Ising model on the hcp lattice, with J₁, J₁′, J₂, J₄′, J₅ and h

The infinite hcp lattice consists of the integer points (x, y, z) with x − y ≡ 0 mod 3 for even z and x − y ≡ 1 mod 3 for odd z, with metric R² = x² + xy + y² + 2z². Each site has a spin σ = ±1, and H = Σ J σᵢσⱼ − Σ h σᵢ, counting each pair once, with couplings labelled by symmetry class.

class | R² | example | pairs per site
1 | 3 | (0,0,0) to (1,1,0), Δz = 0 | 3
1′ | 3 | (0,0,0) to (1,0,1), Δz = ±1 | 3
2 | 6 | (0,0,0) to (0,2,1) | 3
4′ | 9 | (0,0,0) to (3,0,0), Δz = 0 | 3
5 | 11 | (0,0,0) to (1,1,2) | 6

Bound the ground-state energy per site, E₀, for (J₁, J₁′, J₂, J₄′, J₅, h) = (3, 1, −1, 1, 1, 22), (12, −13, −4, 5, 1, 23), (3, 1, 1, 1, 1, 21), (4, 4, 1, 1, 1, 55) and (12, −13, 6, −2, 5, 87).

With spatial averages M = ⟨σ⟩ and C = ⟨σᵢσⱼ⟩, the energy per site is E = 3J₁C₁ + 3J₁′C₁′ + 3J₂C₂ + 3J₄′C₄′ + 6J₅C₅ − hM. An inequality that holds in every state of a small cluster can be averaged over all the cluster's symmetry images. That makes it a linear constraint on these moments in any configuration, periodic or not. Below, a, b, c, … are the values on a cluster's sites, in order, and brackets give the classes of their pairs. Each step adds a constraint that the last optimum violates, and minimizes E again. The steps were picked from a wider search, with the final certificate known.

For (3, 1, −1, 1, 1, 22), E = −22M + 9C₁ + 3C₁′ − 3C₂ + 3C₄′ + 6C₅. Term by term, E ≥ −46 at the moments (M, C₁, C₁′, C₂, C₄′, C₅) = (1, −1, −1, 1, −1, −1).
On the pair a (0,0,0), b (1,1,0) [in class 1], L₁ = ⟨(1−a)(1−b)⟩ = 1 − 2M + C₁ ≥ 0. It was −2 at the last optimum; now linear programming gives E ≥ −28 at (1, 1, −1, 1, −1, −1).
On (0,0,0), (3,0,0) [in class 4′], L₂ = ⟨(1−a)(1−b)⟩ = 1 − 2M + C₄′ ≥ 0. It was −2; now E ≥ −24 at (0, −1, −1, 1, −1, −1).
On the equilateral triangle a (0,0,0), b (3,0,0), c (0,3,0) [all pairs in class 4′], ⟨(a+b+c)²⟩ = 3 + 6C₄′ ≥ 1, as the sum is odd, so L₃ = 1 + 3C₄′ ≥ 0. It was −2; now E ≥ −70/3 at (1/3, −1/3, −1, 1, −1/3, −1).
On (0,0,0), (1,1,2) [in class 5], L₄ = ⟨(1−a)(1−b)⟩ = 1 − 2M + C₅ ≥ 0. It was −2/3; now E ≥ −22 at (0, −1, −1, 1, −1/3, −1).
On (0,0,0), (1,1,0), (−1,2,0) [all pairs in class 1], (a+b+c)² ≥ 1 gives L₅ = 1 + 3C₁ ≥ 0. It was −2; now E ≥ −58/3 at (1/3, −1/3, −1, 1, −1/3, −1/3).
On (0,0,0), (1,0,1) [in class 1′], L₆ = ⟨(1−a)(1−b)⟩ = 1 − 2M + C₁′ ≥ 0. It was −2/3; now E ≥ −52/3 at (1/3, −1/3, −1/3, 1, −1/3, −1/3).
On the tetrahedron a (0,0,0), b (3,0,0), c (2,−1,2), d (1,1,2) [cd in class 1; ab in 4′; ac, ad, bc, bd in 5], ⟨(a+b+c+d−1)²⟩ = 5 − 8M + 2C₁ + 2C₄′ + 8C₅ ≥ 1, so L₇ = 2 − 4M + C₁ + C₄′ + 4C₅ ≥ 0. It was −4/3; now E ≥ −46/3 at (1/3, −1/3, −1/3, 1, −1/3, 0).
On the tetrahedron a (0,0,0), b (1,1,0), c (1,0,1), d (−1,2,2) [ab in 1; ac, bc in 1′; cd in 2; ad, bd in 5], ⟨(a+b+c−d−1)²⟩ = 5 − 4M + 2C₁ + 4C₁′ − 2C₂ − 4C₅ ≥ 1, so L₈ = 2 − 2M + C₁ + 2C₁′ − C₂ − 2C₅ ≥ 0. It was −2/3; now E ≥ −43/3 at (1/3, −1/3, 0, 1, −1/3, 0).
On (0,0,0), (1,1,0), (0,2,1) [ab in 1; bc in 1′; ac in 2], (a+b−c)² ≥ 1 gives L₉ = 1 + C₁ − C₁′ − C₂ ≥ 0. It was −1/3; now E ≥ −14 at (1/2, 0, 0, 1, 0, 0).
The certificate is E + 14 = (7/2)L₁ + (1/2)L₂ + (5/2)L₇ + 2L₈ + L₉, in which no term is negative. From above, a search of periodic cells suggests σ = −1 only at (0,0,0), (0,2,1), with periods (0,0,2), (2,2,0), (−2,4,0) (8-site cell, D0₁₉ order). Per cell 12 of 24, 12 of 24, 0 of 24, 12 of 24 and 24 of 48 pairs are antiparallel, which matches the optimum, so E₀ = −14.
Relative to the ordering energy (a uniformly random configuration’s energy minus this one’s), 14, the gap went 229%, 100%, 71%, 67%, 57%, 38%, 24%, 9.5%, 2.4%, 0, and dropping one constraint reopens it to 11% (L₁), 1.6% (L₂), 24% (L₇), 9.5% (L₈) or 2.4% (L₉). For general couplings the multipliers are (7h − 18J₁ − 18J₁′ − 42J₄′ − 12J₅)/8 on L₁, (18J₄′ + h − 6J₁ − 6J₁′ − 12J₅)/8 on L₂, (6J₁ + 6J₁′ + 6J₄′ + 12J₅ − h)/8 on L₇, (6J₁ + 6J₁′ + 6J₄′ − h)/4 on L₈, (6J₁ + 6J₄′ − h)/2 on L₉ and (3h − 18J₁ − 6J₁′ − 12J₂ − 18J₄′)/4 on (1 − C₂). Varying h alone, the proof holds for 22 ≤ h ≤ 24.

For (12, −13, −4, 5, 1, 23), E = −23M + 36C₁ − 39C₁′ − 12C₂ + 15C₄′ + 6C₅. With L₁ to L₉, E ≥ −179/3 at (1/3, −1/3, 1, −1/3, −1/3, 0).
On (0,0,0), (1,1,0), (1,0,1) [ab in 1; ac, bc in 1′], (a+b−c)² ≥ 1 gives L₁₀ = 1 + C₁ − 2C₁′ ≥ 0. It was −4/3; now E ≥ −125/3 at (1/3, −1/3, 1/3, 1/3, −1/3, 0).
On the centred triangle a (0,0,0), b (3,0,0), c (1,1,0), d (0,3,0) [ac, bc, cd in 1; ab, ad, bd in 4′], ⟨(a+b+c+d−1)²⟩ = 5 − 8M + 6C₁ + 6C₄′ ≥ 1, so L₁₁ = 2 − 4M + 3C₁ + 3C₄′ ≥ 0. It was −4/3; now E ≥ −113/3 at (1/3, 1/9, 5/9, 5/9, −1/3, −1/9).
On (0,0,0), (1,0,1), (1,1,2) [ab, bc in 1′; ac in 5], (a−b+c)² ≥ 1 gives L₁₂ = 1 − 2C₁′ + C₅ ≥ 0. It was −2/9; now E ≥ −37 at (1/2, 0, 1/2, 1/2, 0, 0).
On the regular tetrahedron a (2,−1,0), b (0,0,0), c (1,1,0), d (1,0,1) [ab, ac, bc in 1; ad, bd, cd in 1′], ⟨(a+b+c−d−1)²⟩ = 5 − 4M + 6C₁ − 6C₁′ ≥ 1, so L₁₃ = 2 − 2M + 3C₁ − 3C₁′ ≥ 0. It was −1/2; now E ≥ −109/3 at (1/3, 1/9, 5/9, 5/9, −1/3, 1/9).
On (0,0,0), (3,0,0), (1,0,1) [ac in 1′; bc in 2; ab in 4′], (a+b−c)² ≥ 1 gives L₁₄ = 1 − C₁′ − C₂ + C₄′ ≥ 0. It was −4/9; now E ≥ −36 at (0, −1/3, 1/3, 1/3, −1/3, −1/3).
On a (0,0,0), b (1,1,0), c (−1,2,0), d (1,0,1), e (0,2,1) [ab, ac, bc, de in 1; ad, bd, be, ce in 1′; ae, cd in 2], ⟨(a+b+c−d−e)²⟩ = 5 + 8C₁ − 8C₁′ − 4C₂ ≥ 1, so L₁₅ = 1 + 2C₁ − 2C₁′ − C₂ ≥ 0. It was −2/3; now E ≥ −31 at (1/3, 1/9, 5/9, 1/9, −1/3, 1/9).
The certificate is E + 31 = (9/2)L₂ + (3/2)L₁₀ + (7/2)L₁₁ + 6L₁₂ + 12L₁₅. Take σ = −1 only at (2,−1,0), (0,0,0), (4,1,0), (0,−1,1), (1,0,1), (5,1,1), with periods (0,0,2), (3,3,0), (−3,6,0) (18-site cell). Per cell 24 of 54, 12 of 54, 24 of 54, 36 of 54 and 48 of 108 pairs are antiparallel, which matches the optimum, so E₀ = −31.
Relative to the ordering energy, 31, the gap went 92%, 34%, 22%, 19%, 17%, 16%, 0, and dropping one constraint reopens it to 1.6% (L₂), 2.9% (L₁₁), 4.3% (L₁₂) or 16% (L₁₅). Dropping just L₁₀ costs nothing. For general couplings the multipliers are (h − 4J₁ − 2J₁′ − 4J₂ − 8J₅)/2 on L₂, (4J₂ + 6J₄′ − 2J₁ − 4J₁′ − 16J₅ − h)/2 on L₁₀, (4J₁ + 2J₁′ + 4J₂ + 6J₄′ + 8J₅ − h)/6 on L₁₁, 6J₅ on L₁₂, (2J₁ + J₁′ + 2J₂ − 6J₄′ + 4J₅ + h)/3 on L₁₃ and −3J₂ on L₁₅. Varying h alone, the proof holds for 23 ≤ h ≤ 26.

For (3, 1, 1, 1, 1, 21), E = −21M + 9C₁ + 3C₁′ + 3C₂ + 3C₄′ + 6C₅. With L₁ to L₁₅, E ≥ −43/3 at (1/3, −1/3, −1/3, −1, 1/9, −1/9).
On (0,0,0), (0,2,1) [in class 2], L₁₆ = ⟨(1−a)(1−b)⟩ = 1 − 2M + C₂ ≥ 0. It was −2/3; now E ≥ −37/3 at (1/3, −1/3, −1/3, −1/3, 1/9, −1/9).
On the rhombus a (2,−1,0), b (0,0,0), c (3,0,0), d (1,1,0) [ab, ac, ad, bd, cd in 1; bc in 4′], ⟨(a+b+c+d−1)²⟩ = 5 − 8M + 10C₁ + 2C₄′ ≥ 1, so L₁₇ = 2 − 4M + 5C₁ + C₄′ ≥ 0. It was −8/9; now E ≥ −12 at (0, −1/3, −1, −1, −1/3, −1/3).
On the square a (0,0,0), b (1,1,0), c (−1,1,1), d (0,2,1) [ab, cd in 1; ac, bd in 1′; ad, bc in 2], ⟨(a+b+c+d−1)²⟩ = 5 − 8M + 4C₁ + 4C₁′ + 4C₂ ≥ 1, so L₁₈ = 1 − 2M + C₁ + C₁′ + C₂ ≥ 0. It was −4/3; now E ≥ −21/2 at (1/2, 0, 0, 0, 0, 0).
On a (2,−1,0), b (0,0,0), c (3,0,0), d (1,1,0), e (1,0,1) [ab, ac, ad, bd, cd in 1; ae, be, de in 1′; ce in 2; bc in 4′], ⟨(a+b+c+d+e−2)²⟩ = 9 − 20M + 10C₁ + 6C₁′ + 2C₂ + 2C₄′ ≥ 1, so L₁₉ = 4 − 10M + 5C₁ + 3C₁′ + C₂ + C₄′ ≥ 0. It was −1; now E ≥ −29/3 at (1/3, −1/9, 1/9, −1/3, −1/9, −1/9).
The certificate is E + 29/3 = (3/2)L₇ + (1/24)L₁₁ + (5/3)L₁₆ + (13/24)L₁₇ + (1/2)L₁₈ + (5/6)L₁₉. Take σ = −1 only where 4x − y ≡ 0, 1, 7, 12 mod 18 (12-site cell). Per cell 20 of 36, 16 of 36, 24 of 36, 20 of 36 and 40 of 72 pairs are antiparallel, which matches the optimum, so E₀ = −29/3.
Relative to the ordering energy, 29/3, the gap went 48%, 28%, 24%, 8.6%, 0, and dropping one constraint reopens it to 24% (L₇), 0.22% (L₁₁), 6.0% (L₁₆), 2.4% (L₁₇), 3.4% (L₁₈) or 8.6% (L₁₉). As C₅ = −1/9 + (1/4)L₇ − (1/18)L₁₁ − (2/9)L₁₆ + (1/36)L₁₇ + (1/3)L₁₈ − (1/9)L₁₉, any configuration within ε of E₀ has −1/9 − (4/3)ε ≤ C₅ ≤ −1/9 + (2/3)ε.

For (4, 4, 1, 1, 1, 55), E = −55M + 12C₁ + 12C₁′ + 3C₂ + 3C₄′ + 6C₅. With L₁ to L₁₉, E ≥ −129/5 at (3/5, 1/5, 1/5, 1/5, 1/5, 1/5).
On a (0,2,−1), b (0,0,0), c (1,1,0), d (−1,2,0), e (0,3,0), f (1,0,1), g (−1,1,1), k (2,1,1), add these lines, whose means follow the arrows:
  −2(e + k) − 4(a + b + c + d + f + g) → −28M
  bc + bd + cd + de + fg + fk → 6C₁
  ac + ad + ae + bf + bg + cf + ck + dg → 8C₁′
  ab + cg + df − ek → 2C₂
  be + gk → 2C₄′
  af + ag → 2C₅
Over 2⁸ states the least sum is −12, so L₂₀ = 6 − 14M + 3C₁ + 4C₁′ + C₂ + C₄′ + C₅ ≥ 0. It was −2/5; now E ≥ −74/3 at (2/3, 1/3, 1/3, 1/3, 1/3, 1/3).
The certificate is E + 74/3 = (7/2)L₁ + (1/6)L₂ + (19/6)L₄ + (2/3)L₆ + (1/6)L₁₆ + (17/6)L₂₀. Take σ = −1 only where 4x − y ≡ 0, 7 mod 18 (12-site cell). Per cell 12 of 36, 12 of 36, 12 of 36, 12 of 36 and 24 of 72 pairs are antiparallel, which matches the optimum, so E₀ = −74/3.
Relative to the ordering energy, 74/3, the gap went 4.6%, 0, and dropping one constraint reopens it to 2.9% (L₁), 0.34% (L₂), 6.4% (L₄), 0.54% (L₆), 1.4% (L₁₆) or 4.6% (L₂₀). The simpler choice of σ = −1 only at (0,0,0), (0,2,1), with periods (0,0,2), (2,2,0), (−2,4,0) (8-site cell, D0₁₉ order) has moments (1/2, 0, 0, 1, 0, 0), so the certificate's nonzero term is L₁₆ = 1, and it lies (1/6)·1 = 1/6 above the lower bound.

For (12, −13, 6, −2, 5, 87), E = −87M + 36C₁ − 39C₁′ + 18C₂ − 6C₄′ + 30C₅. With L₁ to L₂₀, E ≥ −1176/17 at (5/17, −3/17, 5/17, −7/17, 1, −7/17).
On the sites of L₁₄, (b+c−a)² ≥ 1 gives L₂₁ = 1 − C₁′ + C₂ − C₄′ ≥ 0. It was −12/17; now E ≥ −63 at (2/5, −1/5, 1/5, −1/5, 3/5, −1/5).
On the sites of L₂₀, add:
  −(e + k) − 2(a + c) − 3(b + d + f + g) → −18M
  bc + bd + cd + ce + de + fg + fk → 7C₁
  bf + bg + dg − (ac + ae + ck) → 0, in class 1′
  ab + cg + df → 3C₂
  af + ag + ak → 3C₅
Over 2⁸ states the least sum is −9, so L₂₂ = 9 − 18M + 7C₁ + 3C₂ + 3C₅ ≥ 0. It was −4/5; now E ≥ −2193/35 at (2/5, −3/35, 11/35, −1/5, 17/35, −1/5).
On the tetrahedron a (0,0,0), b (1,1,0), c (1,0,1), d (2,−1,2) [ab in 1; ac, bc, cd in 1′; ad, bd in 5], ⟨(a+b−c+d−1)²⟩ = 5 − 4M + 2C₁ − 6C₁′ + 4C₅ ≥ 1, so L₂₃ = 2 − 2M + C₁ − 3C₁′ + 2C₅ ≥ 0. It was −8/35; now E ≥ −121/2 at (1/2, 0, 1/3, 0, 2/3, 0).
The certificate is E + 121/2 = (7/4)L₄ + (25/16)L₁₃ + (21/8)L₁₆ + 6L₂₁ + (25/8)L₂₂ + (151/16)L₂₃. Take σ = −1 only where x + y + 4z ≡ 0, 3 mod 8 (16-site cell). Per cell 24 of 48, 16 of 48, 24 of 48, 8 of 48 and 48 of 96 pairs are antiparallel, which matches the optimum, so E₀ = −121/2.
Relative to the ordering energy, 121/2, the gap went 14%, 4.1%, 3.6%, 0, and dropping one constraint reopens it to 0.48% (L₁₃), 1.9% (L₁₆), 5.7% (L₂₁), 4.1% (L₂₂) or 3.6% (L₂₃). Dropping just L₄ costs nothing. The simpler choice of σ = −1 only where x ≡ 0 mod 3 (6-site cell) has moments (1/3, −1/3, 1/9, 1/9, 1, −1/3), so the certificate's nonzero term is L₁₆ = 4/9, and it lies (21/8)·(4/9) = 7/6 above the lower bound.

The searches whose results were kept took 1 s.